A renormalized lower bound for a spin-½ chain with XZ, YY and X terms

Each site n ∈ ℤ has a spin ½, with Pauli matrices Xₙ, Yₙ, Zₙ, and

H = Σₙ [−XₙZₙ₊₁ − 0.75 YₙYₙ₊₁ − Xₙ].

Bound the ground-state energy per site, e, by consistent marginals that a matrix-product tensor compresses.

Bounds are rounded outwards (lower ones down, upper ones up). Gaps come from the printed numbers.

Take the matrix-product state with A(↑) = [[9, −2], [2, 0]] and A(↓) = [[5, 4], [−4, 1]]. On the entries 11, 12, 22 of a symmetric M, its transfer map M → ΣAMAᵀ is [[106, 4, 20], [−2, −15, 4], [20, −8, 1]], with leading eigenvalue 109.66. Contracting with the left and right fixed points [[0.844, 0.009], [0.009, 0.156]] and [[0.844, −0.009], [−0.009, 0.156]] (shown rounded) gives ⟨XₙZₙ₊₁⟩ = 0.5547, ⟨YₙYₙ₊₁⟩ = 0.3472 and ⟨Xₙ⟩ = 0.7322, so e ≤ −1.5473. Bond dimension χ = 16 gives e ≤ −1.553099. The best product state found has −1.299038, which puts the correlation energy at about 0.254061. Gaps to −1.553099, in brackets below, are fractions of that.

Minimizing the energy over density matrices of a window whose left and right marginals agree gives e ≥ −1.953 on 2 sites (157%), −1.588 on 3 (14%), −1.568 on 4 (5.9%), −1.55771 on 5 (1.8%), −1.5546 on 6 (0.59%) and −1.55375 on 7 (0.26%), the last in 2 s.

Beyond six sites, keep only ω = (1⊗W⊗1)ρ(1⊗W⊗1)ᵀ, of side 4χ², where W sends the inner spins to the product of their matrices: ↑↑ → [[77, −18], [18, −4]], ↑↓ → [[53, 34], [10, 8]], ↓↑ → [[53, −10], [−34, 8]], ↓↓ → [[9, 24], [−24, −15]], and so on. If R and L multiply in one more spin's matrix on the right and on the left, the next length's ω′ ⪰ 0 has tr_right ω′ = (1⊗R)ω(1⊗R)ᵀ and tr_left ω′ = (L⊗1)ω(L⊗1)ᵀ. The true state meets all these conditions whatever the tensor, so each entry below is a lower bound on e. A column ends when it stalls, closes the gap or grows costly.

sites | side of ρ | the tensor above | a χ = 3 tensor with energy −1.55298 | a χ = 4 tensor with energy −1.553094
8 | 256 | −1.55332 (0.087%), 0.2 s | −1.55332 (0.087%), 0.6 s | −1.55332 (0.087%), 3 s
12 | 4096 | −1.553174 (0.030%), 0.3 s | −1.553121 (0.0087%), 2 s | −1.553108 (0.0035%), 13 s
16 | 65536 | −1.553173 (0.029%), 0.5 s | −1.553117 (0.0071%), 2 s | −1.553102 (0.0012%), 28 s
24 | 2²⁴ | not run | −1.553117 (0.0071%), 5 s | not run

Compression leaves a gap of 0.000003 at best in this table, 217 times smaller than the 0.000651 of seven full sites. A random χ = 2 tensor gives −1.5542 (0.43%) on 12 sites. Altogether −1.553102 ≤ e ≤ −1.553099. The lower bound comes from the table's entry for 16 sites and χ = 4, and the upper from the state with χ = 16, by separate certificates that are not printed.

uncertified mean | optimum on 16 sites, χ = 4 | a trial state of large χ
XₙZₙ₊₁ | 0.5593 | 0.5593
YₙYₙ₊₁ | 0.3979 | 0.3979
Xₙ | 0.6954 | 0.6954